Rabi-coupled bosons on the kagome lattice at filling 1

Each site of the infinite kagome lattice (corner-sharing triangles) holds any number of bosons a and b, with n = n_a + n_b. A site has 4 neighbours.
H = −Σ_⟨ij⟩ K_ij + Σ u_i, with K_ij = a_i†a_j + b_i†b_j + h.c. and u = 8n_a(n_a − 1) + 8n_b(n_b − 1) + 48n_a n_b − 3(a†b + b†a).
Bound e, the lowest energy per site at mean density ⟨n⟩ = 1.

Bounds and percentage ranges are rounded outwards (lower ends down, upper ends up). Gaps and other percentages come from the printed numbers.

Anderson's bound writes H as a sum of overlapping cluster Hamiltonians h, each at least its lowest level. Single bonds need no chemical potential here. Each h conserves N = Σ n, so small N can be diagonalized (levels at or near the minimum are rounded down, to certified floors). For the tail of large N, h is bounded by a sum of one-site floors, since ±K_ij ≤ n_i + n_j, and minimizing over the composition, with a†b + b†a ≤ n, gives u ≥ 8n² − 11n.
A bond has h = −K₁₂ + ¼(u₁ + u₂). On |b, b⟩, |a, b⟩, |a, a⟩, |b², 0⟩, |ab, 0⟩, |a², 0⟩ (symmetrized) it is [0, −¾√2, 0, −2, 0, 0; −¾√2, 0, −¾√2, 0, −2, 0; 0, −¾√2, 0, 0, 0, −2; −2, 0, 0, 4, −¾√2, 0; 0, −2, 0, −¾√2, 12, −¾√2; 0, 0, −2, 0, −¾√2, 4]. For N = 0…2 the lowest levels are 0, −1.75, −2.0685. For whole n the floor is 2n² − 3.75n ≥ 2n − 3.75 on each end, so h ≥ 2N − 7.5, which is at least −1.5 from N = 3 on. So e ≥ 2 × (−2.0685) ≥ −4.137.

For the star of bonds around a site, let h be 0.76u − 5.1n at the centre, plus the mean of 0.24u + 0.03n − 2K over its 4 neighbours. For N = 0…10 the lowest levels are 0, −7.516, −7.97, −8.301, −8.5, −8.5411, −7.807, −6.902, −5.844, −4.622, −3.135. For whole n the floor is 6.08n² − 15.46n ≥ 1.2n − 10.58 on the centre and 0.48n² − 1.1525n ≥ 1.2n − 2.785 on each of 4 tips, so h ≥ 1.2N − 21.72, which is at least −8.52 from N = 11 on. The stars add up to H with u replaced by u − 5.07n, so e ≥ 5.07 − 8.5411 ≥ −3.472.

Trial states bound e from above. The best Gutzwiller product of one-site states that was found has n = 1. On-site energy −3 and hopping 0 give e ≤ −3.000. Products of clusters of 2 sites, holding 1/4 of the bonds, give −3.076. Those of 3 sites, holding 1/2 of the bonds, give −3.170. A pair gas starts from n = 1 everywhere, each site in its lowest state, with energy −3. Exciting a bond to the normalized first-order correction to its two sites costs Δ = 23.12, with matrix element τ = 1.880. Let ψ be the square root of a distribution that excites disjoint bonds with weight y² each, y = 0.078. As ψ ≥ 0 and no off-diagonal element of H is positive, other hops can be dropped, and a bond that is excited with probability w adds at most w(Δ − 2τ/y). The monomer–dimer recursion gives w ≥ 0.005837. With 2 bonds per site that adds at most −0.292, so e ≤ −3.292.

In the table, a cluster's bonds first have equal weights within a class, each with its share of its ends. Then each u, n and bond gets its own weight. The chemical potential is optimized for every entry. Sectors up to the listed N are certified one by one, on symmetric states, which hold the lowest level by Perron–Frobenius. A star's rim is the bonds among its tips. Gaps from the reweighted bounds to −3.292 are relative to T = 0.563, the size of the retained hopping energy in the pair gas.
clusters | sites | N ≤ | states in the largest sector | e ≥ (equal) | e ≥ (reweighted) | gap | seconds
bonds | 2 | 18 | 670 | −4.137 | −4.137 | 150% | 0.3
pairs of adjacent bonds | 3 | 6 | 246 | −3.818 | −3.758 | 83% | 0.2
triangles | 3 | 6 | 93 | −3.735 | −3.735 | 79% | 0.05
stars | 5 | 11 | 10390 | −3.540 | −3.472 | 32% | 4
stars with their rims | 5 | 11 | 24212 | −3.566 | −3.471 | 32% | 10

Once averaged over the lattice's symmetries, a state has the same ⟨n⟩, ⟨u⟩ and ⟨K⟩ throughout each class, and reweighting exploits that. The optimum of the equally weighted stars with their rims has these uncertified averages:
part | averages | its best share of the class's u or K
α: 1 site of degree 4 | ⟨n⟩ = 1.00, ⟨u⟩ = −2.26 | 0.74
β: 4 sites of degree 2 | ⟨n⟩ = 1.00, ⟨u⟩ = −2.39 | 0.26
4 bonds α–β | ⟨K⟩ = 0.56 | 0.98
2 bonds β–β | ⟨K⟩ = 0.71 | 0.02
After reweighting, ⟨u⟩ = −2.37 on sites and ⟨K⟩ = 0.55 on bonds. Leaving the weights of n, of u or of the bonds unoptimized gives −3.518, −3.552 or −3.563. With all weights free, also making equivalent sites agree on every P(n) up to n = 4 gives −3.466. At the reweighted optimum (−3.471) the 5-site cluster has N = 5. Thus −3.466 ≤ e ≤ −3.292, and the Gutzwiller bound is too high by 51% to 83% of T.

With the hopping scaled by s, using reweighted stars:
s | e ≥ | Gutzwiller e ≤
1/4 | −3.023 | −3.000
1/2 | −3.099 | −3.000
3/4 | −3.243 | −3.000
5/4 | −3.798 | −3.093
3/2 | −4.227 | −3.403
2 | −5.364 | −4.386
As e is concave in s, the true hopping energy at s = 1 is at least (−4.227 + 3.292)/0.5 = −1.87 and at most (−3.292 + 3.099)/0.5 = −0.386.